The best shape of cluster for the periodic Anderson model on the stacked honeycomb lattice at n = 5/3

Spin-½ electrons move on an infinite three-dimensional lattice with sites A and B in each cell. Each site i also has a second orbital, labelled i′. Each cell's bonds, with the far end's cell offset in brackets, are of two types:
  α: A–B, B–A(1,0,0), B–A(0,1,0), with t = 1
  β (between layers): A–A(0,0,1), B–B(0,0,1), with t = 0.25
Each site has five bonds.

  H = −Σ_bonds t T_ij + Σ_sites [U₂ d_i′ − v T_ii′],

with T_ij = Σ_σ (c†_iσ c_jσ + h.c.), n_i = n_i↑ + n_i↓ and d_i = n_i↑ n_i↓. Here U₂ = 4 and v = 0.5. There are n = 5/3 electrons per site, or 10/3 per cell, and e is the ground-state energy per site.

Which of these clusters of four sites gives the highest lower bound on e? Sites are named by position, so B100 is site B of cell (1,0,0).
  (a) A000 B000 A001 A002
  (b) A000 B000 B001 A011
  (c) A000 B000 B001 A010
  (d) A000 B000 A001 B001

Bounds are rounded outwards (lower ones down, upper ones up). Gaps come from the printed numbers.

Averaging a ground state over the lattice's symmetries keeps its energy and gives equivalent terms equal means. All sites are equivalent. So if a cluster operator h has the same total coefficient, for each type of term, as one cell of H − μ Σ (n_i + n_i′), then 2e − (10/3)μ = ⟨h⟩, which is at least the lowest level λ of h over all sectors of particle number and Sᶻ. Each bound has its own best μ, and a cluster's means refer to a mixture of the lowest states of h with the right density. A cell has three α bonds and two β bonds, so with the sites numbered as listed, equal weights are:
cluster | bonds | shape | weight of a bond (α, β) | of a site
(a) | α 12, β 13 34 | path | 3, 1 | 1/2
(b) | α 12 34, β 23 | path | 3/2, 2 | 1/2
(c) | α 12 24, β 23 | star | 3/2, 2 | 1/2
(d) | α 12 34, β 13 24 | 4-ring | 3/2, 1 | 1/2

Upper bounds come from trial states. Uncorrelated sites, filled at random so as to minimize just the on-site terms, have energy about −0.6744. A Hartree–Fock state (local spins up to 0.32 per orbital, a net spin of 0.32 per site) gives e ≤ −1.7653. Separate rods holding 1/2 of the bonds, in matrix-product states of bond dimension 50, give e ≤ −1.6195. A gap is the distance from a lower bound to −1.7653, relative to the energy −0.6744 + 1.7653 = 1.0909 gained over the uncorrelated sites.

Each bound is at its best μ. N lists the particle numbers in one optimal mixture, with uncertified probabilities.
cluster | equal weights | optimized weights | gap | N | seconds
(a) | −3.4811 | −3.1604 | 128% | 5 (0.267), 7 (0.556), 8 (0.151), 9 (0.025), others (0.001) | 150
(b) | −3.1390 | −3.1384 | 126% | 6 (0.33), 7 (0.67) | 7
(c) | −2.6212 | −2.3434 | 53% | 4 (0.049), 5 (0.484), 6 (0.014), 7 (0.024), 8 (0.037), 9 (0.383), others (0.009) | 28
(d) | −3.0983 | −3.0983 | 122% | 6 (0.33), 7 (0.67) | 3

Cluster (c) is best either way. More bonds do not settle it: (d) has 4, against 3 in (c). Reweighting helps (a) most, by 0.3207.

The weights of (a), at μ = 0.07, round to
  h = −0.84 T_11′ − 0.16 T_22′ − 3 T_12 − 0.5 T_13 + 6.88 d_1′ + 1.12 d_2′ − 0.1 n_1 − 0.04 n_2 − 0.1 n_1′ − 0.04 n_2′.
With 0, 1, 2, … electrons the lowest levels are about 0.00, −3.23, −6.46, −6.536, −6.554, −6.554, −6.554, −6.554, −6.554, −6.554, −6.554, −6.554, −6.525, −5.45, −2.73, 0.54, 7.44. The proved minimum gives e ≥ [−6.5545 + 0.07 × 10/3]/2 ≥ −3.1606. A separate certificate, not shown, has less rounded coefficients, and its own minimum over all particle numbers gives −3.1604.

For (c), at μ = 0.09, h is the sum over rows of the coefficient times the average of the operators.
operators | equal share | mean at equal shares (uncertified) | optimized coefficient, rounded
T_ii′, total −1:
  T_11′, T_44′ | 1/2 | 1.06 | 0
  T_22′ | 1/4 | 0.22 | −1
  T_33′ | 1/4 | 1.54 | 0
d_i′, total 8:
  d_1′, d_4′ | 1/2 | 0.004 | 0
  d_2′ | 1/4 | 0.001 | 8
  d_3′ | 1/4 | 0.01 | 0
n_i, total −0.18:
  n_1, n_4 | 1/2 | 1.11 | 0
  n_2 | 1/4 | 0.99 | −0.18
  n_3 | 1/4 | 1.38 | 0
n_i′, total −0.18:
  n_1′, n_4′ | 1/2 | 0.44 | 0
  n_2′ | 1/4 | 0.64 | −0.18
  n_3′ | 1/4 | 0.54 | 0
The terms that leave no choice add −3(T_12 + T_24)/2 − 0.5 T_23.
The levels are about 0.00, −2.51, −4.986, −4.987, −4.987, −4.987, −4.987, −4.987, −4.987, −4.987, −4.987, −4.987, −4.987, −4.987, −3.20, −0.67, 7.28. The proved minimum gives e ≥ [−4.9869 + 0.09 × 10/3]/2 ≥ −2.3435. A separate certificate with less rounded coefficients gives −2.3434. Equal weights let ⟨T_33′⟩ exceed ⟨T_22′⟩ by 1.32, and the optimum brings both to about 0.64.

The gap 0.5781 of (c) splits among the terms of H by the difference of their uncertified means:
term | coefficient per site | mean in the bound | in the best trial state | part of the gap
T_ii′ | −0.5 | 0.6373 | 0.6543 | −0.009
T_ij on α bonds | −1.5 | 1.2876 | 0.9571 | 0.496
T_ij on β bonds | −0.25 | 0.4292 | 0.0965 | 0.083
d_i′ | 4 | 0.0035 | 0.0054 | 0.008

Two shapes can share H, each adding its own λ. Pairing (c) with (d) gains nothing at this precision. No other pair was tried.

Result: −2.3434 ≤ e ≤ −1.7653, a gap of 53%. The lower bound comes from the separate certificate for cluster (c).

With U₂ set to zero, the optimized bounds become (a) −3.2012, (b) −3.1808, (c) −2.3980 and (d) −3.1430, so the lead is unchanged.